Delsarte–Yudin bounds for 50 particles on the sphere S⁶ with the Riesz repulsion 1/r⁵

N = 50 classical particles lie on the unit sphere in ℝ⁷, and r is the chord between two. The energy E sums 1/r⁵ over all 1225 pairs, and E₀ is its minimum.

Bounds are rounded outwards (lower ones down, upper ones up). Gaps come from the printed bounds, and shares of the gap are rounded so that they add up.

With t = x·y = 1 − r²/2, a pair has f(t) = 1/(2 − 2t)^(5/2). The zonal polynomials of S⁶ are P₁ = t, P₂ = (7t² − 1)/6, P₃ = (3t³ − t)/2, P₄ = (33t⁴ − 18t² + 1)/16, P₅ = (143t⁵ − 110t³ + 15t)/48, … By the addition theorem, each structure factor S_k = 1 + (1/25) Σ_pairs P_k(t) is a sum of squares. For h = Σ c_k P_k,
E = 1250 c₀ − 25 h(1) + Σ_pairs (f − h) + 25 Σ_(k≥1) c_k S_k,
so E₀ ≥ 1250 c₀ − 25 h(1) if h ≤ f and c₁, c₂, … ≥ 0.

Where should h touch f? The uniform moments are ⟨t^j⟩ = 0, 1/7, 0, 1/21, 0, … If S₁ to S_m vanished, a particle's 49 partners would have Σ t^j = 50⟨t^j⟩ − 1 = −1, 43/7, −1, 29/21, −1, … up to j = m. Rule m, the Gauss or Radau quadrature for these sums, puts w partners at each root t of a polynomial. As f's derivatives are nonnegative, its Hermite interpolant there is an h ≤ f. Each has c_k ≥ 0, and proves E₀ ≥ 25 Σ w f. The last column is the rule's own 1 + Σ w P_(m+1)(t), which no real configuration can make negative. All entries are calculated from the unrounded t and w.
m | polynomial | t (w) | f(t) | lower bound | S_(m+1)
1 | 49t + 1 | −0.020 (49) | 0.1681 | 205 | −7.1
2 | (t + 1)(28t − 3) | −1 (5.65), 3/28 (43.35) | 0.03125, 0.2347 | 258.7 | −6.9
3 | 49t² + 7t − 6 | −3/7 (21), 2/7 (28) | 0.07247, 0.4100 | 325.0 | −1.0
4 | (t + 1)(27t² + t − 3) | −1 (0.78), −0.352 (23.11), 0.315 (25.11) | 0.03125, 0.08312, 0.4557 | 334.76 | 0.53
At m = 5, 45t³ + 63t² − t − 7 has a root outside (−1, 1). Rule 4 has S₆ = 3.4, S₇ = −0.014, S₈ = 0.84, S₉ = 0.35, S₁₀ = 2.1.

For an explicit h of degree 4, round the nodes to −1, −0.4, −0.4, 0.3, 0.3 (doubled where h is tangent). Calculated unrounded and shown to 5 decimals, f's divided differences are
order 0: 0.03125, 0.07623, 0.07623, 0.4312, 0.4312
order 1: 0.07496, 0.13612, 0.50711, 1.54
order 2: 0.10193, 0.52998, 1.47557
order 3: 0.32927, 1.35083
order 4: 0.78582
h = 0.03125 + 0.07496(t + 1) + 0.10193(t + 1)(t + 0.4) + 0.32927(t + 1)(t + 0.4)² + 0.78582(t + 1)(t + 0.4)²(t − 0.3)
= 0.16195 + 0.43318t + 1.02466t² + 1.508t³ + 0.78582t⁴
= 0.34575 + 0.93584 P₁ + 1.24568 P₂ + 1.00533 P₃ + 0.381 P₄.
Here f − h = (t + 1)(t + 0.4)²(t − 0.3)² f⁽⁵⁾(ξ)/120 ≥ 0, h(1) = 3.9136 and E₀ ≥ 334.3.

Rule 4 violates S₇ ≥ 0. Linear programs go further, with h ≤ f proved in interval arithmetic.
degree | k > 4 held at S_k ≈ 0 | nearest shells t (w) with w ≥ 0.01, uncertified | lower bound | next S_k ≤ −0.002 (k ≤ 18) | seconds
7 | 7 | −0.998 (0.78), −0.352 (23.11), 0.315 (25.11) | 334.78 | – | 0.06

The best of 1000 numerical descents has, numerically, 4 kinds of site (21 + 21 + 7 + 1), with t from −0.987 to 0.373. Its verified energy gives 334.78 ≤ E₀ ≤ 338.34. Relative to the upper bound, the gap is 39% at degree 1, 24% at 2, 3.9% at 3, 1.1% at 4 and 1.1% at 7.

Of the remaining gap of 3.56, Σ (f − h) supplies 31.7% (all shares are uncertified, and from unrounded values). Here the trial's pairs are assigned to the relaxed optimum's nearest shell in t:
r | partners, relaxed | partners, trial | share of gap
1.170 | 25.1 | 24.36 | 19.0%
1.644 | 23.1 | 23.8 | 12.6%
1.999 | 0.78 | 0.84 | 0.1%
The S_k supply 68.3%. Forbidding P_k at degree 7 adds the last column to the relative gap. A 0 means zero within the solvers' tolerance.
k | c_k | relaxed S_k | trial S_k | share of gap | loss
1 | 0.956 | 0 | 0.00099 | 0.7% | 77%
2 | 1.30 | 0 | 0.0074 | 6.8% | 37%
3 | 1.07 | 0 | 0.020 | 14.8% | 20%
4 | 0.442 | 0 | 0.13 | 40.9% | 2.9%
5 | 0 | 0.53 | 0.43 | 0% | 0
6 | 0 | 3.4 | 3.2 | 0% | 0
7 | 0.0356 | 0 | 0.21 | 5.1% | 0.0036%

No slack term can exceed the gap, so a ground state has every r ≥ 0.7 (by interval bounds on the last f − h; the trial's least is 1.120) and S₁ ≤ 3.56/(25c₁) ≤ 0.15, or |Σx| ≤ 2.8.